A one-dimensional mixture of four Bose gases with contact repulsion

Spinless particles fill an infinite line, with ħ = 1, total density 1 and pair potentials λc δ(x − x′). We bound the ground-state energy per particle, E, at λ = 0.05, 0.1, 1 and 5.

Species | Density | Mass | c with A | c with B | c with C | c with D
A (boson) | 0.2 | 1 | 8 | 4 | 5 | 1
B (boson) | 0.1 | 0.5 | 4 | 4 | 3 | 1
C (boson) | 0.4 | 5 | 5 | 3 | 8 | 1
D (boson) | 0.3 | 5 | 1 | 1 | 1 | 2

Bounds on E and e(γ) are rounded outwards (lower ones down, upper ones up). Gaps come from the printed numbers.

A Lieb–Liniger gas of density n, inverse mass μ and coupling g has the energy density μn³e(γ)/2, with γ = g/(μn). Here e rises from γ at weak coupling to π²/3, and is enclosed from its integral equation, at the unrounded γ. The lowest state of any symmetry is bosonic, so this is a lower bound for any set of species that share μ and g. Split H into such pieces, where the μ's of those that hold a species add to at most its 1/mass, and the g's of those that hold a pair to at most its λc. The pieces' energies add to a lower bound.

λ | Piece | n | μ | g | γ | e(γ) ≥ | Energy
0.05 | ABCD | 1 | 0.056 | 0.05 | 0.893 | 0.5855 | 0.01639
0.05 | ABC | 0.7 | 0.066 | 0.1 | 2.16 | 1.106 | 0.01252
0.05 | AB | 0.3 | 0.37 | 0.05 | 0.450 | 0.3351 | 0.00167
0.05 | AC | 0.6 | 0.053 | 0.1 | 3.14 | 1.389 | 0.00795
0.05 | A | 0.2 | 0.455 | 0.1 | 1.10 | 0.6866 | 0.00125
0.05 | C | 0.4 | 0.025 | 0.15 | 15.0 | 2.571 | 0.00206
0.05 | D | 0.3 | 0.144 | 0.05 | 1.16 | 0.7138 | 0.00139
So E ≥ 0.0432.
0.1 | ABCD | 1 | 0.065 | 0.1 | 1.54 | 0.8778 | 0.02853
0.1 | ABC | 0.7 | 0.08 | 0.2 | 3.57 | 1.491 | 0.02046
0.1 | AB | 0.3 | 0.37 | 0.1 | 0.901 | 0.5896 | 0.00295
0.1 | AC | 0.6 | 0.0549 | 0.2 | 6.07 | 1.928 | 0.01143
0.1 | A | 0.2 | 0.4301 | 0.2 | 2.33 | 1.157 | 0.00199
0.1 | C | 0.4 | 0.0001 | 0.3 | 7500 | 3.288 | 0.00001
0.1 | D | 0.3 | 0.135 | 0.1 | 2.47 | 1.202 | 0.00219
So E ≥ 0.0675.
1 | ABCD | 1 | 0.19 | 1 | 5.26 | 1.811 | 0.1720
1 | ABC | 0.7 | 0.01 | 0.23 | 32.9 | 2.924 | 0.0050
1 | AB | 0.3 | 0.8 | 2.7 | 11.3 | 2.391 | 0.0258
1 | B | 0.1 | 1 | 0.07 | 0.700 | 0.4827 | 0.0002
1 | D | 0.3 | 0.01 | 1 | 333 | 3.250 | 0.0004
So E ≥ 0.203. Unused coupling: AA 4.07, AB 0.07, AC 3.77, BC 1.77, CC 6.77.
5 | ABCD | 1 | 0.2 | 5 | 25.0 | 2.823 | 0.2823
5 | AB | 0.3 | 0.8 | 13.4 | 55.8 | 3.066 | 0.0331
5 | B | 0.1 | 1 | 1.6 | 16.0 | 2.608 | 0.0013
So E ≥ 0.316. Unused coupling: AA 21.6, AB 1.6, AC 20, BC 10, CC 35, DD 5.

From above, a group of species shares one Lieb–Liniger wavefunction, with μ averaged over its particles and g over its pairs. Groups that overlap are independent, and add the mean field λc n n′ for each two of their species. Separate domains divide the line; n is then the density inside one, and its energy is weighted by its share.

λ | Group | Domain (share) | n | μ | g | γ | e(γ) ≤ | Energy
0.05 | A | 1 (1) | 0.2 | 1 | 0.4 | 2.00 | 1.051 | 0.00420
0.05 | B | 1 (1) | 0.1 | 2 | 0.2 | 1.00 | 0.6393 | 0.00064
0.05 | C | 1 (1) | 0.4 | 0.2 | 0.4 | 5.00 | 1.769 | 0.01132
0.05 | D | 1 (1) | 0.3 | 0.2 | 0.1 | 1.67 | 0.9284 | 0.00251
Mean field adds 0.04050, so E ≤ 0.0592.
0.1 | AC | 1 (1) | 0.6 | 7/15 | 2/3 | 2.38 | 1.176 | 0.05927
0.1 | B | 1 (1) | 0.1 | 2 | 0.4 | 2.00 | 1.051 | 0.00105
0.1 | D | 1 (1) | 0.3 | 0.2 | 0.2 | 3.33 | 1.436 | 0.00388
Mean field adds 0.04100, so E ≤ 0.1052.
1 | A | 1 (0.46) | 10/23 | 1 | 8 | 18.4 | 2.683 | 0.0507
1 | D | 1 (0.46) | 15/23 | 0.2 | 2 | 15.3 | 2.585 | 0.0330
1 | B | 2 (0.15) | 2/3 | 2 | 4 | 3.00 | 1.353 | 0.0601
1 | C | 3 (0.39) | 40/39 | 0.2 | 8 | 39.0 | 2.978 | 0.1253
Mean field adds 0.1304, so E ≤ 0.400.
5 | A | 1 (0.27) | 20/27 | 1 | 40 | 54.0 | 3.060 | 0.1679
5 | B | 2 (0.16) | 0.625 | 2 | 20 | 16.0 | 2.609 | 0.1019
5 | CD | 3 (0.57) | 70/57 | 0.2 | 850/49 | 70.6 | 3.112 | 0.3285
So E ≤ 0.599.

Method | λ = 0.05 | λ = 0.1 | λ = 1 | λ = 5
E ≥, pieces of one species (0.03 s per λ) | 0.0186 | 0.0260 | 0.042 | 0.045
E ≥, pieces of up to two species (0.1 s) | 0.0379 | 0.0559 | 0.122 | 0.144
E ≥, pieces of up to three species (0.2 s) | 0.0422 | 0.0650 | 0.169 | 0.244
E ≥, pieces of up to four species (0.2 s) | 0.0432 | 0.0675 | 0.203 | 0.316
E ≤, all independent | 0.0592 | 0.1071 | 0.853 | 4.096
E ≤, one group | 0.0672 | 0.1208 | 0.532 | 0.787
E ≤, all apart | 0.0855 | 0.1418 | 0.450 | 0.599
E ≤, best grouping | 0.0592 | 0.1052 | 0.400 | 0.599
best gap/upper bound | 27% | 36% | 49% | 47%